Anticommutation bounds for the Kitaev–Heisenberg model on a 10-site fragment of the honeycomb lattice

With Pauli matrices X, Y, Z on 10 sites, H is the sum of
4XᵢXⱼ + YᵢYⱼ + ZᵢZⱼ on i–j = 1–2, 3–5, 7–8, 9–10
XᵢXⱼ + 4YᵢYⱼ + ZᵢZⱼ on i–j = 2–3, 4–6, 7–10
XᵢXⱼ + YᵢYⱼ + 4ZᵢZⱼ on i–j = 3–4, 5–7, 6–8
Bound its lowest eigenvalue E₀.

Bounds, including those on the stars' eigenvalues, are rounded outwards (lower ones down, upper ones up). Percentages come from the printed bounds.

The 30 terms alone give E₀ ≥ −10×4 − 20×1 = −60. If strings P anticommute in pairs, (Σ cP)² = Σ c². Split H into such groups, and add up their minima:
  4X₁X₂ + Z₂Z₃ ≥ −√17
  4X₃X₅ + 4Y₂Y₃ + 4Z₃Z₄ ≥ −√48
  Y₃Y₅ + X₅X₇ ≥ −√2
  Z₃Z₅ + X₂X₃ + Y₃Y₄ ≥ −√3
  4X₇X₈ + 4Y₇Y₁₀ + 4Z₅Z₇ ≥ −√48
  Y₇Y₈ + X₆X₈ ≥ −√2
  Z₇Z₈ + X₇X₁₀ + Y₅Y₇ ≥ −√3
  4X₉X₁₀ + Z₇Z₁₀ ≥ −√17
  X₄X₆ + Y₆Y₈ ≥ −√2
  4Y₄Y₆ + 4Z₆Z₈ ≥ −√32
  Z₄Z₆ + X₃X₄ ≥ −√2
  the 4 terms left, one by one, ≥ −4
So E₀ ≥ −2×√17 − 4×1 − 2×√48 − 4×√2 − 2×√3 − √32 ≥ −40.881.

Halving some terms between two groups does better:
  4X₁X₂ + 2Y₂Y₃ ≥ −√20
  Y₁Y₂ + 0.5Z₂Z₃ ≥ −√1.25
  Z₁Z₂ + 0.5X₂X₃ ≥ −√1.25
  4X₃X₅ + 2Y₂Y₃ + 4Z₃Z₄ ≥ −6
  Y₃Y₅ + 0.5Z₂Z₃ + X₃X₄ ≥ −1.5
  Z₃Z₅ + 0.5X₂X₃ + Y₃Y₄ ≥ −1.5
  4X₇X₈ + 2Y₇Y₁₀ + 4Z₅Z₇ ≥ −6
  Y₇Y₈ + 0.5Z₇Z₁₀ + X₅X₇ ≥ −1.5
  Z₇Z₈ + 0.5X₇X₁₀ + Y₅Y₇ ≥ −1.5
  4X₉X₁₀ + 2Y₇Y₁₀ ≥ −√20
  Y₉Y₁₀ + 0.5Z₇Z₁₀ ≥ −√1.25
  Z₉Z₁₀ + 0.5X₇X₁₀ ≥ −√1.25
  X₄X₆ + Y₆Y₈ ≥ −√2
  4Y₄Y₆ + 4Z₆Z₈ ≥ −√32
  Z₄Z₆ + X₆X₈ ≥ −√2
So E₀ ≥ −2×√20 − 4×√1.25 − 2×6 − 4×1.5 − 2×√2 − √32 ≥ −39.902.

Or split H into stars, each with half of each of one site's bonds. Their lowest eigenvalues are at least −3 for {1,9}, −4.071 for {2,4,5,6,8,10} and −5.063 for {3,7}, so E₀ ≥ −40.552.

From above, take a stabilizer state with X₁X₂ = Y₁Y₂ = X₃X₅ = Y₃Y₅ = X₇X₈ = Y₇Y₈ = X₉X₁₀ = Y₉Y₁₀ = X₄X₆ = Y₄Y₆ = −1. Then Z₁Z₂ = −X₁X₂·Y₁Y₂ = −1, Z₃Z₅ = −X₃X₅·Y₃Y₅ = −1, Z₇Z₈ = −X₇X₈·Y₇Y₈ = −1, Z₉Z₁₀ = −X₉X₁₀·Y₉Y₁₀ = −1 and Z₄Z₆ = −X₄X₆·Y₄Y₆ = −1. The other 15 terms average 0, as each anticommutes with one of these (X₂X₃ with Y₁Y₂, Y₂Y₃ with X₁X₂, Z₂Z₃ with X₁X₂, X₇X₁₀ with Y₇Y₈, Y₇Y₁₀ with X₇X₈, Z₇Z₁₀ with X₇X₈, X₃X₄ with Y₃Y₅, Y₃Y₄ with X₃X₅, …). So E₀ ≤ −5×4 − 10×1 = −30.

Diagonalization certifies −36.65984 ≤ E₀ ≤ −36.65983. Relative to that upper bound, the groups are 8.8% off, the stars 11% and the stabilizer state 18%. A moment bound minimizes ⟨H⟩ requiring only ⟨O†O⟩ ≥ 0, for O in the span of 1 and:
  the 30 single Paulis (135 moments after symmetry): no gain over −60
  the 30 terms, knowing only which anticommute (Lovász): E₀ ≥ −39.843, 8.7% off
  the terms, with their true products (363 moments): E₀ ≥ −38.974, 6.3% off
  + all strings on a site or bond (828 moments, 0.3 s): E₀ ≥ −37.354, 1.9% off
  + products of touching terms (2922 moments, 7 s): E₀ ≥ −36.702, 0.12% off

Uncertified means of each type of term:
term | Lovász | last relaxation | a ground state
XX on 1–2, 3–5, 7–8, … | −0.788 | −0.756 | −0.757
YY on 1–2, 3–5, 7–8, … | −0.788 | −0.735 | −0.741
ZZ on 1–2, 3–5, 7–8, … | −0.788 | −0.756 | −0.762
XX on 2–3, 4–6, 7–10 | −0.491 | −0.398 | −0.387
YY on 2–3, 4–6, 7–10 | −0.491 | −0.464 | −0.460
ZZ on 2–3, 4–6, 7–10 | −0.491 | −0.397 | −0.391
XX on 3–4, 5–7, 6–8 | −0.671 | −0.549 | −0.546
YY on 3–4, 5–7, 6–8 | −0.671 | −0.528 | −0.526
ZZ on 3–4, 5–7, 6–8 | −0.671 | −0.621 | −0.622